Temple–Kato bounds from the top down for a particle on the 4-sphere

(a) A particle on the unit 4-sphere has H = −∇² + V with V = cos θ + (1/2) cos³θ (ħ²/2m = 1), where θ is the angle from a pole. E₀ < E₁ < … are its levels among functions of θ alone. Starting from a crude lower bound on E₂, enclose E₁ and then E₀.
(b) As in (a), with V = cos θ + cos³θ.

Bounds are rounded outwards (lower ones down, upper ones up), and energy variances are rounded up. Gaps and percentages come from the rounded numbers as printed.

(a) Here ∇²ψ = ψ″ + 3ψ′ cot θ, with weight sin³θ. With c = cos θ ∈ [−1, 1], V = c³/2 + c.

Without V, level n is n(n + 3). Since
  V + 3/2 = c³/2 + c + 3/2 = (c + 1)[(1/2)(c − 1/2)² + 11/8] ≥ 0
min–max gives E₂ ≥ 10 − 3/2 = 17/2.

Write η for a state's mean energy and σ² for its variance. For χ = 1/10 + c − 7c²/30, (H − 4)χ = −7c⁵/60 + c⁴/2 − 11c³/60 − 2c²/5 + c/10 + 1/15. Averaging over the normalized measure, ⟨cⁿ⁺²⟩/⟨cⁿ⟩ = (n + 1)/(n + 5) and odd moments vanish, so ⟨c²⟩ = 1/5, ⟨c⁴⟩ = 3/35, ⟨c⁶⟩ = 1/21, ⟨c⁸⟩ = 1/33 and ⟨c¹⁰⟩ = 3/143. Then
  ‖χ‖² = ⟨49c⁴/900 − 7c³/15 + 143c²/150 + c/5 + 1/100⟩ = 7/1500 + 143/750 + 1/100 = 77/375
  (χ, (H − 4)χ) = ⟨49c⁷/1800 − 7c⁶/30 + 239c⁵/450 − c⁴/25 − 53c³/120 + 2c²/45 + 23c/300 + 1/150⟩ = −1/90 − 3/875 + 2/225 + 1/150 = 8/7875
  ‖(H − 4)χ‖² = ⟨49c¹⁰/3600 − 7c⁹/60 + 527c⁸/1800 − 9c⁷/100 − 1403c⁶/3600 + 52c⁵/225 + 19c⁴/100 − 47c³/450 − 13c²/300 + c/75 + 1/225⟩ = 49/171600 + 527/59400 − 1403/75600 + 57/3500 − 13/1500 + 1/225 = 2399/900900
so η₁ = 4 + (8/7875)/(77/375) = 6476/1617 and σ₁² = (2399/900900)/(77/375) − (8/1617)² < 0.013. As (H − E₁)(H − 17/2) ≥ 0, E₁ ≥ 6476/1617 − 0.013/(17/2 − 6476/1617) > 4.0020.

Now E₁ ≥ 4 serves in Temple's inequality for the lowest level. For ψ = 1 − c/4, Hψ = −c⁴/8 + c³/2 − c²/4. With the same moments,
  ‖ψ‖² = ⟨c²/16 − c/2 + 1⟩ = 1/80 + 1 = 81/80
  (ψ, Hψ) = ⟨c⁵/32 − c⁴/4 + 9c³/16 − c²/4⟩ = −3/140 − 1/20 = −1/14
  ‖Hψ‖² = ⟨c⁸/64 − c⁷/8 + 5c⁶/16 − c⁵/4 + c⁴/16⟩ = 1/2112 + 5/336 + 3/560 = 1531/73920
so η = (−1/14)/(81/80) = −40/567 and σ² = (1531/73920)/(81/80) − (40/567)² < 0.0155. Thus E₀ ≥ −40/567 − 0.0155/(4 + 40/567) > −0.0744.

Since E₀ ≤ −40/567, also (H + 40/567)(H − E₁) ≥ 0, and χ gives Kato's E₁ ≤ 6476/1617 + 0.013/(6476/1617 + 40/567) < 4.0082.

So −0.0744 ≤ E₀ ≤ −0.0705, a gap of 0.27% of the zero-point energy (1.43). Numerically (uncertified) E₀ ≈ −0.07331. On the same scale the lower bound misses it by 0.076%, and the upper by 0.20%. The interval 4.0020 ≤ E₁ ≤ 4.0082, around the numerical 4.00540, is 0.15% of the numerical spacing. Note that η₁ ≈ 4.00495 lies below E₁, so it is no upper bound.

(b) With c = cos θ ∈ [−1, 1], V = c³ + c.

Without V, level n is n(n + 3). Since
  V + 2 = c³ + c + 2 = (c + 1)[(c − 1/2)² + 7/4] ≥ 0
min–max gives E₂ ≥ 10 − 2 = 8.

For χ = 1/8 + c − c²/4, (H − 4)χ = −c⁵/4 + c⁴ − c³/8 − c²/2 + c/8. Averaging over the normalized measure, ⟨cⁿ⁺²⟩/⟨cⁿ⟩ = (n + 1)/(n + 5) and odd moments vanish, so ⟨c²⟩ = 1/5, ⟨c⁴⟩ = 3/35, ⟨c⁶⟩ = 1/21, ⟨c⁸⟩ = 1/33 and ⟨c¹⁰⟩ = 3/143. Then
  ‖χ‖² = ⟨c⁴/16 − c³/2 + 15c²/16 + c/4 + 1/64⟩ = 3/560 + 3/16 + 1/64 = 467/2240
  (χ, (H − 4)χ) = ⟨c⁷/16 − c⁶/2 + c⁵ + c⁴/8 − 35c³/64 + c²/16 + c/64⟩ = −1/42 + 3/280 + 1/80 = −1/1680
  ‖(H − 4)χ‖² = ⟨c¹⁰/16 − c⁹/2 + 17c⁸/16 − 67c⁶/64 + 3c⁵/8 + 7c⁴/32 − c³/8 + c²/64⟩ = 3/2288 + 17/528 − 67/1344 + 3/160 + 1/320 = 443/80080
so η₁ = 4 + (−1/1680)/(467/2240) = 5600/1401 and σ₁² = (443/80080)/(467/2240) − (4/1401)² < 0.0266. As (H − E₁)(H − 8) ≥ 0, E₁ ≥ 5600/1401 − 0.0266/(8 − 5600/1401) > 3.9904.

Now E₁ ≥ 23/6 serves in Temple's inequality for the lowest level. For ψ = 1 − 3c/8 + c²/16, Hψ = c⁵/16 − 3c⁴/8 + 17c³/16 + c²/4 − c/2 − 1/8. With the same moments,
  ‖ψ‖² = ⟨c⁴/256 − 3c³/64 + 17c²/64 − 3c/4 + 1⟩ = 3/8960 + 17/320 + 1 = 9439/8960
  (ψ, Hψ) = ⟨c⁷/256 − 3c⁶/64 + 69c⁵/256 − 97c⁴/128 + 15c³/16 + 55c²/128 − 29c/64 − 1/8⟩ = −1/448 − 291/4480 + 11/128 − 1/8 = −17/160
  ‖Hψ‖² = ⟨c¹⁰/256 − 3c⁹/64 + 35c⁸/128 − 49c⁷/64 + 225c⁶/256 + 57c⁵/64 − 29c⁴/32 − 33c³/64 + 3c²/16 + c/8 + 1/64⟩ = 3/36608 + 35/4224 + 75/1792 − 87/1120 + 3/80 + 1/64 = 4933/192192
so η = (−17/160)/(9439/8960) = −952/9439 and σ² = (4933/192192)/(9439/8960) − (952/9439)² < 0.0142. Thus E₀ ≥ −952/9439 − 0.0142/(23/6 + 952/9439) > −0.1045.

Since E₀ ≤ −952/9439, also (H + 952/9439)(H − E₁) ≥ 0, and χ gives Kato's E₁ ≤ 5600/1401 + 0.0266/(5600/1401 + 952/9439) < 4.0037.

So −0.1045 ≤ E₀ ≤ −0.1008, a gap of 0.19% of the zero-point energy (1.90). Numerically (uncertified) E₀ ≈ −0.10181. On the same scale the lower bound misses it by 0.14%, and the upper by 0.053%. The interval 3.9904 ≤ E₁ ≤ 4.0037, around the numerical 3.99517, is 0.32% of the numerical spacing.